Choosing operators to bound an observable: one N–H σ bond and one N–O σ bond of methoxyamine with its C–O–N–H7 dihedral at 0°

Methoxyamine (CH₅NO, SMILES CON), turned about its O–N bond so that the dihedral C–O–N–H7 is 0° (from 123°). Bond lengths in Å: O–N 1.43; N–H8 1.02. We keep 4 electrons in 4 delocalized RHF/cc-pVDZ orbitals, named by their main parts, and freeze the other 22. Filled in the mean field: 1 = σ(O–N) + σ(N–H8), 2 = σ(O–N) − σ(N–H8). Empty: 3 = σ*(O–N), 4 = σ*(N–H8).

Let a_p and b_p remove an up and a down electron from orbital p, and E_pq = a_p†a_q + b_p†b_q. Then H = Σ h_pq E_pq + ½ Σ (pq|rs) (E_pq E_rs − δ_qr E_ps) is defined by these rounded integrals, with h_pq = h_qp and (pq|rs) = (qp|rs) = (rs|pq). Any others are set to zero. That can drop small repulsion integrals, apart from their mean field, which we add to h. With that and the rounding, this H is only a model of the active space. Energies are in millihartree.
h11 = −2660, h22 = −2309, h33 = −1689, h44 = −1427, h12 = 15, h13 = 202, h14 = −159, h23 = 35, h24 = 166, h34 = −1
(11|11) = 675, (11|22) = 588, (11|33) = 632, (11|44) = 536, (22|22) = 587, (22|33) = 559, (22|44) = 558, (33|33) = 698, (33|44) = 465, (44|44) = 650
(12|12) = 159, (13|13) = 133, (14|14) = 65, (23|23) = 102, (24|24) = 113, (34|34) = 28
(11|12) = 16, (11|13) = −68, (11|14) = 68, (11|23) = 18, (11|24) = −54, (11|34) = −11, (22|12) = −31, (22|13) = −32, (22|14) = 38, (22|23) = −16, (22|24) = −48, (22|34) = 8, (33|12) = 97, (33|13) = −27, (33|14) = 77, (33|23) = 41, (33|24) = −85, (33|34) = 26, (44|12) = −127, (44|13) = −83, (44|14) = 12, (44|23) = −75, (44|24) = −18, (44|34) = −19
(12|13) = 54, (12|14) = 11, (12|23) = 70, (12|24) = −15, (12|34) = 31, (13|14) = −33, (13|23) = 83, (13|24) = 46, (13|34) = 16, (14|23) = 6, (14|24) = −71, (14|34) = 4, (23|24) = 26, (23|34) = −4, (24|34) = −29

E₀ is the lowest energy of this finite-basis H for 4 electrons with total spin 0. ⟨H⟩ is linear in the moments γ_pq = ⟨E_pq⟩ and Γ(pq|rs) = ⟨E_pq E_rs⟩ − δ_qr γ_ps, the spin-free one- and two-electron reduced density matrices (RDMs). As H is real, we can take the state to be real, with γ_pq = γ_qp and Γ(pq|rs) = Γ(rs|pq) = Γ(qp|sr). Minimizing ⟨H⟩ over all values of the moments that meet a chosen set of necessary conditions is a semidefinite program, and gives a lower bound (the variational 2-RDM method, or bootstrap).

Our operators are the excitations E_pq, the triplet excitations M_pq = √6 b_p†a_q, the singlet pairs S_pq = b_q a_p + b_p a_q, the triplet pairs T_pq = √6 a_q a_p, the hole pairs S† and T†, and c_p = √2 a_p and c†. The square roots only clear fractions. Averaging a state over all directions of its spin leaves γ and Γ unchanged, so we always do so, for trial states too. Then γ and Γ determine the averages of our operators' products. Normal ordering gives
⟨E_pq†E_rs⟩ = δ_pr γ_qs + Γ(qp|rs)
⟨M_pq†M_rs⟩ = 3δ_pr γ_qs − Γ(qp|rs) − 2Γ(qs|rp)
⟨S_pq†S_rs⟩ = Γ(pr|qs) + Γ(ps|qr)
⟨T_pq†T_rs⟩ = Γ(pr|qs) − Γ(ps|qr)
For holes, add 2δ_pq w_rs + 2δ_rs w_pq − δ_ps w_rq − δ_rq w_ps to each Γ(pq|rs), where w = δ − γ.

The N-representability conditions that we impose are:
- Sum rules, two for the number of electrons and one for the total spin: Σ γ_pp = 4, Σ_r Γ(pq|rr) = 3γ_pq and Σ_r Γ(pr|rq) = 0.
- Box bounds: 0 ≤ γ_pp ≤ 2, 0 ≤ Γ(pp|qq) ≤ 4, and any other γ is within ±1 and Γ within ±2.
- ⟨A†A⟩ ≥ 0 for each single operator A above.
- The square O†O has ⟨O†O⟩ ≥ 0 for every real combination O of the operators in a chosen basis, so that their moment matrix ⟨A†B⟩ is positive semidefinite. It has a block for each type of operator, and the constant 1 counts as type E. Complete blocks give the P (S, T), Q (S†, T†) and G (E, M) conditions.

This H is small enough to diagonalize, so we do that first. To make a trial state, we take the main kets of the exact lowest state, and optimize and round their amplitudes. This trial state, which we don't normalize, gives an upper bound. In its kets, pq creates the singlet pair a_p†b_q† + a_q†b_p†, and pp creates a_p†b_p†.
ψ = 500|11 22⟩ − 33|22 33⟩ − 32|11 33⟩ − 32|11 44⟩ + 25|12 33⟩ − 19|12 44⟩ − 14|22 44⟩ + 8|22 34⟩ − 7|11 34⟩ − 6|13 24⟩ + 6|33 44⟩ + 4|12 34⟩ − 3|11 23⟩
Its energy is U ≈ −6685.200, and its correlation energy, counted from its first ket, is 43. The orbitals hold 1.98, 1.97, 0.03 and 0.02 electrons. By the gap we mean U minus the lower bound, and by a gain or loss a rise or fall of the lower bound. We also solve with complete blocks beforehand, and use that bound and E₀ to judge our progress and decide when to stop.

We want to bound X = Γ(24|24) in the lowest state with this number and spin. It is twice the amplitude for moving a pair between orbitals 2 and 4, and is −0.127 in ψ. That lowest state has ⟨H⟩ ≤ U, so we add that to the conditions, and find the least and the greatest X that they allow. We start from the 50 operators that come nearest to annihilating ψ, add 3 by a greedy search for the energy's bound, and drop 18 that add little to it. That gives this basis:
Block E: all but the constant, E11, E22, E41 and E42
Block M: all but M11, M31, M32, M41, M42 and M44
Block S: S14, S23, S24, S33, S34
Block S†: S11†, S12†, S22†, S44†
Block T†: all but T12† and T34†

We first find the interval that complete blocks allow, so that we can stop if ours gets nearly as narrow. At each step we look for single operators or groups of up to three that would rule out the solution at either end, and shortlist them by cheap estimates that use ψ. We try each candidate by solving for both ends again, and keep the one that narrows the interval most per operator. Those that we show or work through are picked afterwards: the winner, the best for each end and for the energy, and a sample that favours the better ones. We give each with the lowest eigenvalue that its block would have at each end's solution, and with what it would gain for the energy's own lower bound. The ends are rounded outwards, and their rises and falls follow from the rounded ends. Choices are made before rounding, and ties or very near ties are broken arbitrarily. Gains, losses and computed bounds follow from the rounded gaps, so a very small gain or loss shows as zero. Moments, matrix entries, weights and other diagnostics are each rounded from unrounded values, so they can disagree in the last digits, or show as zero when small. Numbers are computed in floating point unless they are called proved. Proved bounds are also rounded outwards, and the proof rounds U up. By the minimizer we mean the optimal moments, taken near their analytic centre if they aren't unique.

Step 1. Now −0.591 ≤ X ≤ 0.257, and the gap is 45.7. We try 25 candidates, and show 9.
The solution with the least X has Γ(24|24) = −0.59 (−0.13 in ψ; coefficient 113 in ⟨H⟩, counting every term with this moment), Γ(13|24) = −0.37 (−0.06 in ψ; coefficient 92 in ⟨H⟩), γ11 = 1.97, γ22 = 1.81, γ44 = 0.10, Γ(13|31) = −0.09, Γ(13|42) = 0.05 and Γ(24|42) = −0.01. For O = E24 + 0.3 E42 + 0.2 E31,
⟨O†O⟩ = [γ44 + Γ(24|42)] + 0.09[γ22 + Γ(24|42)] + 0.04[γ11 + Γ(13|31)] + 0.6Γ(24|24) + 0.4Γ(13|24) + 0.12Γ(13|42) = 0.090 + 0.162 + 0.075 − 0.354 − 0.148 + 0.006 = −0.169, against 0.17 in ψ.
add | eigenvalue at the least X | at the greatest | rise of the least X | fall of the greatest | gain for the energy
E11 | −0.011 | −0.038 | 0.003 | 0.006 | 0.4
E42 | −0.23 | −0.082 | 0.172 | 0.062 | 14.3
M11 | −0.078 | −0.034 | 0.004 | 0.009 | 0.3
M31, M32, M42 | −0.57 | −0.24 | 0.161 | 0.158 | 21.4
M41 | −0.086 | −0.17 | 0.009 | 0.054 | 2.7
S11, S22 | −0.14 | −0.075 | 0.022 | 0.009 | 8.7
S12, S22, S44 | −0.53 | −0.23 | 0.146 | 0.094 | 16.2
S23† | −0.0055 | −0.017 | 0.001 | 0.005 | 0.2
S33† | −0.28 | −0.19 | 0.085 | 0.114 | 15.2
We keep E42, which moves an electron from σ(O–N) − σ(N–H8) to σ*(N–H8).

Step 2. Now −0.419 ≤ X ≤ 0.195, and the gap is 31.4. We try 23 candidates, and show 6.
The solution with the greatest X has Γ(23|23) = −0.36 (−0.13 in ψ; coefficient 102 in ⟨H⟩), Γ(13|13) = −0.26 (−0.13 in ψ; coefficient 133 in ⟨H⟩), Γ(22|22) = 1.90 (1.97 in ψ), γ11 = 1.959, γ22 = 1.943, γ33 = 0.07, Γ(11|11) = 1.94, Γ(12|12) = −0.020 and Γ(33|33) = 0.02. For O = S22† + 0.8 S11† + 0.3 S33†,
⟨O†O⟩ = [4 − 4γ22 + 2Γ(22|22)] + 0.64[4 − 4γ11 + 2Γ(11|11)] + 0.09[4 − 4γ33 + 2Γ(33|33)] + 3.2Γ(12|12) + 1.2Γ(23|23) + 0.96Γ(13|13) = 0.03 + 0.03 + 0.34 − 0.06 − 0.43 − 0.25 = −0.34, against 0.16 in ψ.
add | at the least | at the greatest | rise | fall | energy
1 | −0.023 | −0.026 | 0.006 | 0.006 | 0.3
E11 | −0.026 | −0.025 | 0.007 | 0.006 | 0.3
M31 | −0.22 | −0.14 | 0.044 | 0.022 | 10.2
M31, M41 | −0.28 | −0.24 | 0.052 | 0.072 | 12.0
S13† | −0.00064 | −0.022 | 0.000 | 0.007 | 0.3
S33† | −0.19 | −0.20 | 0.083 | 0.114 | 18.1
We keep S33†, which puts a singlet pair into σ*(O–N).

Step 3. Now −0.336 ≤ X ≤ 0.081, and the gap is 13.29. We try 24 candidates, and show 7.
The solution with the greatest X has Γ(11|23) = −0.09 (−0.02 in ψ; coefficient 36 in ⟨H⟩). For A = S13† and B = S12†,
⟨A†A⟩ = 2 − γ11 − γ33 + Γ(11|33) + Γ(13|31) = 0.001
⟨A†B⟩ = −γ23 + Γ(11|23) + Γ(12|31) = −0.029, ⟨B†B⟩ = 2 − γ11 − γ22 + Γ(11|22) + Γ(12|21) = 0.023
So O = A + 0.7B has ⟨O†O⟩ = −0.028, against 0.015 in ψ.
add | at the least | at the greatest | rise | fall | energy
1 | −0.015 | −0.019 | 0.006 | 0.013 | 0.76
E22 | −0.015 | −0.020 | 0.006 | 0.013 | 0.75
E41 | −0.040 | −0.037 | 0.039 | 0.077 | 5.61
M31, M41, M42 | −0.26 | −0.12 | 0.059 | 0.068 | 5.52
M32 | −0.017 | −0.050 | 0.003 | 0.014 | 0.24
S12, S22, S44 | −0.067 | −0.083 | 0.021 | 0.035 | 0.82
S13† | −0.039 | −0.034 | 0.006 | 0.012 | 0.52
We keep E41, which moves an electron from σ(O–N) + σ(N–H8) to σ*(N–H8).

Step 4. Now −0.297 ≤ X ≤ 0.004, and the gap is 7.68. We try 26 candidates, and show 6.
The solution with the greatest X has Γ(23|24) = −0.10 (−0.03 in ψ; coefficient 52 in ⟨H⟩) and Γ(13|14) = 0.07 (0.03 in ψ; coefficient −66 in ⟨H⟩). For A = S22†, B = S11† and C = S34†,
⟨A†A⟩ = 4 − 4γ22 + 2Γ(22|22) = 0.021
⟨A†B⟩ = 2Γ(12|12) = 0.014, ⟨B†B⟩ = 4 − 4γ11 + 2Γ(11|11) = 0.027
⟨A†C⟩ = 2Γ(23|24) = −0.20, ⟨B†C⟩ = 2Γ(13|14) = 0.14, ⟨C†C⟩ = 2 − γ33 − γ44 + Γ(33|44) + Γ(34|43) = 1.96
So O = A − 0.7B + 0.15C has ⟨O†O⟩ = −0.031, against 0.029 in ψ.
add | at the least | at the greatest | rise | fall | energy
M31, M41, M42 | −0.15 | −0.042 | 0.049 | 0.020 | 2.78
M31, M42 | −0.13 | −0.034 | 0.037 | 0.010 | 1.92
M44 | −0.038 | −0.0037 | 0.011 | 0.001 | 0.47
S23† | −0.010 | −0.011 | 0.005 | 0.003 | 0.00
S34† | −0.068 | −0.036 | 0.018 | 0.037 | 1.60
T34† | −0.00041 | −0.0038 | 0.000 | 0.002 | 0.13
We keep S34†, which puts a singlet pair into σ*(O–N) and σ*(N–H8).

Step 5. Now −0.279 ≤ X ≤ −0.033, and the gap is 6.08. We try 26 candidates, and show 10.
The solution with the greatest X has Γ(34|34) = −0.006 (0.004 in ψ; coefficient 28 in ⟨H⟩) and Γ(34|43) = −0.004 (0.001 in ψ; coefficient 28 in ⟨H⟩). For A = E34, B = E11, C = E22 and D = E43,
⟨A†A⟩ = γ44 + Γ(34|43) = 0.0092
⟨A†B⟩ = Γ(11|34) = 0.0094, ⟨B†B⟩ = γ11 + Γ(11|11) = 3.949
⟨A†C⟩ = Γ(22|34) = −0.0085, ⟨B†C⟩ = Γ(11|22) = 3.9271, ⟨C†C⟩ = γ22 + Γ(22|22) = 3.943
⟨A†D⟩ = Γ(34|34) = −0.0058, ⟨B†D⟩ = Γ(11|34) = 0.009, ⟨C†D⟩ = Γ(22|34) = −0.009, ⟨D†D⟩ = γ33 + Γ(34|43) = 0.029
So O = A − 0.6B + 0.6C + 0.5D has ⟨O†O⟩ = −0.0080, against 0.027 in ψ.
add | at the least | at the greatest | rise | fall | energy
E11, E22 | −0.024 | −0.0089 | 0.021 | 0.006 | 0.93
M11 | −0.050 | −0.0063 | 0.012 | 0.001 | 0.60
M11, M31, M42 | −0.10 | −0.012 | 0.028 | 0.004 | 1.34
M31 | −0.031 | −0.0032 | 0.012 | 0.001 | 0.29
M31, M41, M42 | −0.092 | −0.010 | 0.033 | 0.004 | 1.56
M31, M42 | −0.077 | −0.0081 | 0.023 | 0.002 | 0.92
M32 | −0.0041 | −0.00050 | 0.000 | 0.000 | 0.01
S11, S12, S44 | −0.021 | −0.014 | 0.006 | 0.003 | 0.18
S22 | −0.011 | −0.00074 | 0.002 | 0.000 | 0.00
S24† | −0.023 | −0.000019 | 0.005 | 0.000 | 0.08
We keep E11 and E22.

Step 6. Now −0.258 ≤ X ≤ −0.039, and the gap is 5.15. We try 21 candidates, and show 7.
The solution with the least X has γ33 = 0.036 (0.029 in ψ) and γ12 = −0.002 (−0.006 in ψ; coefficient 30 in ⟨H⟩). For A = T13†, B = T23† and C = T12†,
⟨A†A⟩ = 6 − 3γ11 − 3γ33 + Γ(11|33) − Γ(13|31) = 0.00705
⟨A†B⟩ = −3γ12 + Γ(12|33) − Γ(13|32) = −0.0211, ⟨B†B⟩ = 6 − 3γ22 − 3γ33 + Γ(22|33) − Γ(23|32) = 0.0642
⟨A†C⟩ = −3γ23 + Γ(11|23) − Γ(12|31) = −0.0051, ⟨B†C⟩ = 3γ13 + Γ(12|23) − Γ(13|22) = −0.002, ⟨C†C⟩ = 6 − 3γ11 − 3γ22 + Γ(11|22) − Γ(12|21) = 0.051
So O = A + 0.3B + 0.1C has ⟨O†O⟩ = −0.00046, against 0.0052 in ψ.
add | at the least | at the greatest | rise | fall | energy
M11 | −0.014 | −0.0050 | 0.011 | 0.002 | 0.54
M31 | −0.018 | −0.0029 | 0.004 | 0.001 | 0.12
M31, M32 | −0.034 | −0.014 | 0.017 | 0.004 | 1.36
M31, M32, M42 | −0.073 | −0.029 | 0.037 | 0.010 | 2.49
M31, M42 | −0.051 | −0.012 | 0.017 | 0.002 | 0.80
S22 | −0.00021 | −0.00020 | 0.000 | 0.000 | 0.01
T12† | −0.00054 | −0.000048 | 0.000 | 0.000 | 0.03
We keep M31, M32 and M42.

Step 7. Now −0.221 ≤ X ≤ −0.049, and the gap is 2.660. We try 17 candidates, and show 8.
The solution with the least X has Γ(24|24) = −0.22 (−0.13 in ψ; coefficient 113 in ⟨H⟩). For A = M24, B = M42 and C = M41,
⟨A†A⟩ = 3γ44 − 2Γ(22|44) − Γ(24|42) = 0.0786
⟨A†B⟩ = −3Γ(24|24) = 0.663, ⟨B†B⟩ = 3γ22 − 2Γ(22|44) − Γ(24|42) = 5.86
⟨A†C⟩ = −3Γ(14|24) = −0.206, ⟨B†C⟩ = 3γ12 − 2Γ(12|44) − Γ(14|42) = −0.03, ⟨C†C⟩ = 3γ11 − 2Γ(11|44) − Γ(14|41) = 5.86
So O = A − 0.11B + 0.03C has ⟨O†O⟩ = −0.0032, against 0.015 in ψ.
add | at the least | at the greatest | rise | fall | energy
M41 | −0.017 | −0.011 | 0.011 | 0.004 | 0.419
S12, S22 | 0.0031 | −0.0025 | 0.000 | 0.000 | 0.000
S22, S44 | −0.041 | −0.0022 | 0.006 | 0.000 | 0.318
S13† | −0.0025 | −0.0068 | 0.000 | 0.002 | 0.071
S13†, S23† | −0.0053 | −0.010 | 0.000 | 0.002 | 0.078
S14† | −0.00017 | −0.00062 | 0.000 | 0.000 | 0.012
S24† | −0.00010 | −0.0013 | 0.000 | 0.001 | 0.014
T12† | −0.000049 | −0.000002 | 0.000 | 0.000 | 0.000
We keep M41, which moves an electron from σ(O–N) + σ(N–H8) to σ*(N–H8) and flips its spin.

Step 8. Now −0.210 ≤ X ≤ −0.053, and the gap is 2.241. We try 19 candidates, and show 8.
The solution with the greatest X has Γ(13|22) = −0.010 (0.001 in ψ; coefficient −64 in ⟨H⟩) and Γ(14|24) = 0.102 (0.075 in ψ; coefficient −142 in ⟨H⟩). For A = S12†, B = S23†, C = S22† and D = S44†,
⟨A†A⟩ = 2 − γ11 − γ22 + Γ(11|22) + Γ(12|21) = 0.0193
⟨A†B⟩ = −γ13 + Γ(12|23) + Γ(13|22) = −0.0049, ⟨B†B⟩ = 2 − γ22 − γ33 + Γ(22|33) + Γ(23|32) = 0.0036
⟨A†C⟩ = −2γ12 + 2Γ(12|22) = 0.0095, ⟨B†C⟩ = −2γ23 + 2Γ(22|23) = 0.0017, ⟨C†C⟩ = 4 − 4γ22 + 2Γ(22|22) = 0.036
⟨A†D⟩ = 2Γ(14|24) = 0.203, ⟨B†D⟩ = 2Γ(24|34) = 0.006, ⟨C†D⟩ = 2Γ(24|24) = −0.108, ⟨D†D⟩ = 4 − 4γ44 + 2Γ(44|44) = 3.97
So O = A + 0.9B − 0.5C − 0.07D has ⟨O†O⟩ = −0.0059, against 0.010 in ψ.
add | at the least | at the greatest | rise | fall | energy
M11 | −0.0056 | −0.0068 | 0.003 | 0.003 | 0.045
M44 | −0.0072 | −0.0077 | 0.003 | 0.003 | 0.045
S11 | 0.0004 | −0.00011 | 0.000 | 0.000 | 0.000
S11, S22, S44 | −0.059 | −0.013 | 0.015 | 0.003 | 0.608
S22, S44 | −0.032 | −0.0034 | 0.006 | 0.001 | 0.276
S14† | −0.00045 | −0.0011 | 0.000 | 0.001 | 0.008
S23† | −0.00079 | −0.0055 | 0.000 | 0.002 | 0.044
T12† | −0.000090 | −0.000014 | 0.000 | 0.000 | 0.003
We keep M11, which flips the spin in σ(O–N) + σ(N–H8).

Step 9. Now −0.207 ≤ X ≤ −0.056, and the gap is 2.196. We try 14 candidates, and show 8.
The solution with the greatest X has Γ(13|22) = −0.010 (0.001 in ψ; coefficient −64 in ⟨H⟩). For A = S13†, B = S23†, C = S12† and D = S44†,
⟨A†A⟩ = 2 − γ11 − γ33 + Γ(11|33) + Γ(13|31) = 0.0052
⟨A†B⟩ = −γ12 + Γ(12|33) + Γ(13|32) = −0.00268, ⟨B†B⟩ = 2 − γ22 − γ33 + Γ(22|33) + Γ(23|32) = 0.0052
⟨A†C⟩ = −γ23 + Γ(11|23) + Γ(12|31) = −0.00400, ⟨B†C⟩ = −γ13 + Γ(12|23) + Γ(13|22) = −0.00351, ⟨C†C⟩ = 2 − γ11 − γ22 + Γ(11|22) + Γ(12|21) = 0.0182
⟨A†D⟩ = 2Γ(14|34) = 0.003, ⟨B†D⟩ = 2Γ(24|34) = 0.006, ⟨C†D⟩ = 2Γ(14|24) = 0.190, ⟨D†D⟩ = 4 − 4γ44 + 2Γ(44|44) = 3.97
So O = A + B + 0.8C − 0.04D has ⟨O†O⟩ = −0.0019, against 0.012 in ψ.
add | at the least | at the greatest | rise | fall | energy
S11 | −0.00018 | 0.0004 | 0.000 | 0.000 | 0.000
S11, S22, S44 | −0.063 | −0.011 | 0.015 | 0.003 | 0.597
S13 | −0.00073 | 0.0013 | 0.000 | 0.000 | 0.000
S22, S44 | −0.037 | −0.0022 | 0.007 | 0.001 | 0.255
S13† | −0.0013 | −0.0030 | 0.001 | 0.001 | 0.033
S13†, S23† | −0.0027 | −0.0062 | 0.001 | 0.001 | 0.041
S14† | −0.00015 | −0.0010 | 0.000 | 0.001 | 0.006
T12† | −0.000031 | 0 | 0.000 | 0.000 | 0.002
We keep S11, S22 and S44.

Step 10. Now −0.1916 ≤ X ≤ −0.0591, and the gap is 1.599. We try 13 candidates, and show 7.
The solution with the least X has γ44 = 0.028 (0.018 in ψ) and Γ(14|32) = −0.009 (−0.003 in ψ; coefficient 12 in ⟨H⟩). For A = S13†, B = S24† and C = S14†,
⟨A†A⟩ = 2 − γ11 − γ33 + Γ(11|33) + Γ(13|31) = 0.006
⟨A†B⟩ = Γ(12|34) + Γ(14|32) = −0.012, ⟨B†B⟩ = 2 − γ22 − γ44 + Γ(22|44) + Γ(24|42) = 0.010
⟨A†C⟩ = −γ34 + Γ(11|34) + Γ(13|41) = 0.006, ⟨B†C⟩ = −γ12 + Γ(12|44) + Γ(14|42) = 0.008, ⟨C†C⟩ = 2 − γ11 − γ44 + Γ(11|44) + Γ(14|41) = 0.014
So O = A + 0.9B − 0.6C has ⟨O†O⟩ = −0.018, against 0.0067 in ψ.
add | at the least | at the greatest | rise | fall | energy
S12 | −0.0026 | −0.0072 | 0.0008 | 0.0026 | 0.033
S13 | −0.013 | −0.0035 | 0.0075 | 0.0005 | 0.200
S13†, S14†, S24† | −0.0094 | −0.0018 | 0.0059 | 0.0009 | 0.170
S14† | −0.00010 | −0.00021 | 0.0000 | 0.0002 | 0.000
S14†, S24† | −0.00029 | −0.0017 | 0.0001 | 0.0003 | 0.002
S24† | −0.00028 | −0.00038 | 0.0000 | 0.0002 | 0.001
T12† | −0.000020 | 0 | 0.0000 | 0.0000 | 0.001
We keep S13, which takes a singlet pair from σ(O–N) + σ(N–H8) and σ*(O–N).

We have added 15 operators. We stop here, because little is left to gain in this way. A greedy search for the energy's bound, in which we allow larger groups, would have added E11, E22, E41, E42, M31, M32, M41, M42, S11, S13, S22, S44, S13†, S33† and S34† instead.
basis | least X | greatest X | energy's gap
chosen for X | −0.185 | −0.059 | 1.399
chosen for the energy | −0.187 | −0.057 | 1.389
complete | −0.182 | −0.062 | 1.257

For a proof, we bound H + fX from below with our basis, where 1/|f| is about the multiplier of the energy condition at each end. The certificates, rounded to rational numbers and verified in exact arithmetic, prove that in every state with this number and spin:
⟨H⟩ + 50X ≥ −6694.41, so ⟨H⟩ ≤ −6685.20 gives X ≥ −0.185.
⟨H⟩ − 49X ≥ −6682.28, so ⟨H⟩ ≤ −6685.20 gives X ≤ −0.059.
So we have proved −0.185 ≤ X ≤ −0.059 in the lowest state of this H with this number and spin. The exact state from our earlier diagonalization has X ≈ −0.128.